Band minimum with Rashba spin–orbit coupling, in a hexagonal lattice with plane group p31m

A spin-½ particle in the infinite plane has H = p² + 0.8 p₁σy − 0.8 p₂σx + V, where p₁ and p₂ are the components of −i∇ along ∇x and across it (on the side of ∇y), and

V = 0.8 C₁ − 0.6 C₂ − 0.4 C₃
C₁ = sin(2x − y) − sin(x − 2y) − sin(x + y)
C₂ = cos 2x + cos 2y + cos(2x − 2y)
C₃ = sin(3x − 2y) + sin(3x − y) − sin(2x − 3y) − sin(2x + y) − sin(x − 3y) − sin(x + 2y)

The coordinates are the phases bᵢ·r of the cell's reciprocal basis, so ∇² = ∂x² + ∂x∂y + ∂y², with energies in units of ħ²b₁²/2m. Reciprocal vectors G = (h, j) have integer entries, and |G|² = h² + hj + j². Bound its least energy E₁ over all Bloch vectors.

Bounds are rounded outwards (lower ones down, upper ones up), and squared distances and the terms in a sum's upper bound are rounded up. Percentages come from the printed numbers.

Term by term V ≥ −(0.8×3 + 0.6×3 + 0.4×6) = −6.6, and subdividing the cell proves V ≥ v = −3.79. First bound E₀, the least energy of p² + V, whose eigenfunction is positive and so fully symmetric.

function | t = p² | mean square
f₁ = 1 | 0 | 1
f₂ = sin(2x − y) − sin(x − 2y) − sin(x + y) | 3 | 3/2
f₃ = cos 2x + cos 2y + cos(2x − 2y) | 4 | 3/2
f₄ = sin(3x − 2y) + sin(3x − y) − sin(2x − 3y) − sin(2x + y) − sin(x − 3y) − sin(x + 2y) | 7 | 3

C₁f₁ = f₂
C₂f₁ = f₃
C₃f₁ = f₄
Vf₁ = 0.8 f₂ − 0.6 f₃ − 0.4 f₄

So f₁ has energy θ = 0, and squared couplings (after normalization) w₂ = 0.8²×(3/2) = 0.96, w₃ = 0.6²×(3/2) = 0.54 and w₄ = 0.4²×3 = 0.48. Orthogonal to f₁, p² + V ≥ t + v ≥ 1 − 3.79 = −2.79. By the Schur complement, any E below −2.79 with Σ w/(t + v − E) ≤ θ − E is a lower bound. At E = −2.791 the sum is 0.96/2.001 + 0.54/3.001 + 0.48/6.001 ≤ 0.4798 + 0.1800 + 0.0800 = 0.7398, and θ − E = 2.791, so E₀ ≥ −2.791. V averages 0 in f₂, so f₁ + u f₂ has energy (2.4 u + 4.5 u²)/(1 + 1.5 u²), and u = −0.24 gives E₀ ≤ −0.291. More functions give −0.6526 ≤ E₀ ≤ −0.6525.

Without V the least energy is min [p² − 0.8 |p|] = −0.16, so E₁ ≥ −3.950. Multiplying the minimizing spinor plane wave by that eigenfunction gives E₁ ≤ E₀ − 0.16 ≤ −0.812. Completing squares, H = (p₁ + 0.4σy)² + (p₂ − 0.4σx)² − 0.32 + V. A gauge field, even a matrix one, can't bring the kinetic energy below that of the spinor's modulus, so this diamagnetic inequality gives E₁ ≥ E₀ − 0.32 ≥ −0.973. Or give a share s of p² to the spin terms and the rest to V, and add the two parts' least energies. These rows include the best of s = 0.1, 0.2, …, 0.9:

s | spin part ≥ | lattice part ≥ | E₁ ≥
0.1 | −1.600 | −0.735 | −2.335
0.3 | −0.534 | −0.956 | −1.490
0.5 | −0.320 | −1.284 | −1.604

V's symmetries, with the spin turned to match, and time reversal leave 1/12 of the zone, a triangle with corners Γ = (0, 0), M = (1/2, 0) and K = (1/3, 1/3). Keep 374 spinor waves, and use H ≥ p² − 0.8 |p| − 3.79 on the rest, with |p| ≥ |G| − max |k|, in a Schur complement at energy 0.4, to get a lower matrix. Cut the domain into cells, and let μ be the lower matrix's least eigenvalue at k, which is at most the lowest band there. For any point c, μ − |k − c|² is concave in k, so its least value at the corners bounds the whole cell. With rounded entries, eight triangles give E₁ ≥ −0.904:

corners | μ there | c | squared distance to c | least difference
Γ, (1/4, 0), (1/6, 1/6) | −0.818, −0.874, −0.881 | (0.18, 0.11) | 0.065, 0.010, 0.003 | −0.884
(1/6, 1/6), (1/3, 1/12), (1/4, 1/4) | −0.881, −0.888, −0.894 | (0.28, 0.19) | 0.017, 0.009, 0.003 | −0.898
(1/4, 0), M, (1/6, 1/6) | −0.874, −0.884, −0.881 | (0.34, 0.08) | 0.022, 0.020, 0.023 | −0.904
(1/4, 1/4), (1/3, 1/12), (1/3, 5/24) | −0.894, −0.888, −0.895 | (0.3, 0.19) | 0.004, 0.009, 0.003 | −0.898
(1/4, 1/4), (1/3, 5/24), K | −0.894, −0.895, −0.897 | (0.3, 0.3) | 0.008, 0.007, 0.004 | −0.902
(1/3, 1/12), (5/12, 1/6), (1/3, 5/24) | −0.888, −0.894, −0.895 | (0.37, 0.16) | 0.011, 0.003, 0.002 | −0.899
(1/3, 1/12), M, (5/12, 1/6) | −0.888, −0.884, −0.894 | (0.4, 0.12) | 0.009, 0.013, 0.004 | −0.898
(1/3, 5/24), (5/12, 1/6), K | −0.895, −0.894, −0.897 | (0.37, 0.26) | 0.006, 0.007, 0.005 | −0.902

Ritz's value at K gives E₁ ≤ −0.896887. The slack is the distance to the best upper bound, as a share of E₀ − E₁ ≈ 0.244. Now bisect the worst cell repeatedly, each half keeping its parent's bound if that is better. Here the corner values and distances aren't rounded.

method | E₁ ≥ | slack | time
diamagnetic | −0.973 | 31% | –
sharing, s = 0.3 | −1.490 | 243% | –
one triangle | −0.946 | 20% | 0.3 s
eight triangles | −0.9031 | 2.5% | 3.0 s
30 triangles | −0.896893 | 0.0025% | 11 s

So −0.896893 ≤ E₁ ≤ −0.896887. At Γ the band is at least −0.818, so the minimum isn't there. The spin terms gain between 1.52 and 1.53 times what they do without V. At other couplings:

spin–orbit terms times | E₀ − E₁ | without V | a near-best k
0.5 | [0.057, 0.058] | 0.040 | (0.13, 0.11)
1 | [0.244, 0.245] | 0.160 | (0.33, 0.33)
1.5 | [0.546, 0.547] | 0.360 | (0.19, 0.19)